The saturation field of the spin-1 Heisenberg J₁–J₂ chain with three-site exchange

Each site n ∈ ℤ has a spin Sₙ of length 1 (ħ = 1), and

H = H₀ − h Sᶻ_total, with H₀ = Σₙ [Sₙ·Sₙ₊₁ + 0.75 Sₙ·Sₙ₊₂ − 0.25 {Sₙ·Sₙ₊₁, Sₙ₊₁·Sₙ₊₂}],

where braces are an anticommutator. Bracket h_sat, the least h at which the polarized state is a ground state.

Bounds and percentage ranges are rounded outwards (lower ends down, upper ends up). Excesses come from the printed numbers.

The polarized state has ⟨H₀⟩ = 1 + 0.75 × 1 − 0.25 × 2 = 1.25 per site. A magnon (one spin lowered by a step) of momentum k costs h + T(k), with T(k) = −2 + cos k + cos 2k.

With u = cos k, h + T = h + 2u² + u − 3. This is h at k = 0 and h − 2 at k = π. Over all k, the largest root in h occurs at cos k = −1/4. Below it a magnon lowers the energy, so h_sat ≥ h₁ = 3.125, where h + T = 2(u + 0.25)².

N magnons that change H₀ by E prove h_sat ≥ −E/N. A site named twice is lowered twice. On Bloch sums of the magnon pairs S₁S₁, S₁S₂, S₁S₄ and S₁S₅ with momentum 0, H₀ changes by [[−5, 2, 0, 0], [2, −3.5, 1, 0], [0, 1, −4, 1], [0, 0, 1, −4]], with lowest level at most −6.5479, so h_sat ≥ 3.2739, above h₁. Each row below limits the span from the first magnon to the last, in sites, which cramps the larger N.

N | greatest span | states | momentum | mean span | h_sat ≥ | above h₁?
2 | 48 | 49 | 0 | 0.9 | 3.3162 | yes
3 | 24 | 324 | 0 | 2.5 | 3.3137 | yes
4 | 12 | 430 | 0 | 7.0 | 3.3021 | yes
5 | 8 | 378 | 0 | 5.5 | 3.2768 | yes
6 | 6 | 216 | π | 5.0 | 3.1848 | yes

The two magnons favour S₁S₁ (48%), S₁S₂ (37%) and S₁S₄ (7.0%), with the rest spread over other configurations.

From above, H is the sum of the translates of

K = (1/2) (S₁·S₂ + S₂·S₃) + (3/4) S₁·S₃ − (1/4) {S₁·S₂, S₂·S₃} − h[(1/3) (Sᶻ₁ + Sᶻ₂ + Sᶻ₃)],

whose polarized state lies below all its states with 1, 2, 3 and 4 magnons beyond h ≈ 3.750, 4.589, 3.500 and 2.294 respectively (no larger number needs more than the highest of these), so h_sat ≤ 4.589. Longer runs of sites, and added terms that cancel between translates, give these upper bounds:

cluster | equal shares | best terms added | excess over 3.3162 | time
S₁S₂S₃ | 4.589 | 3.513 | 5.9% | 0.06 s
S₁…S₄ | 4.305 | 3.462 | 4.4% | 0.1 s
S₁…S₅ | 4.131 | 3.401 | 2.6% | 0.3 s

So 3.3162 ≤ h_sat ≤ 3.401, which exceeds h₁ by 6.1 to 8.9%. The lower bound comes from the row with N = 2 and greatest span 48, and the upper from the row S₁…S₅, by separate certificates that are not printed.

With coupling g on {Sₙ·Sₙ₊₁, Sₙ₊₁·Sₙ₊₂}, and 2, 3 and 4 magnons kept within spans of only 32, 16 and 10 sites, which can understate or hide their binding:

g | h₁ | reached at | from 2 to 4 magnons | best upper bound on S₁…S₅
−0.125 | 4.225 | cos k = −3/10 | not needed | 4.2251
−0.375 | 49/24 ≈ 2.0417 | cos k = −1/6 | 3.0572 (N = 4) | 3.3512
−0.5 | 1 | cos k = 0 | 2.9382 (N = 4) | 3.5331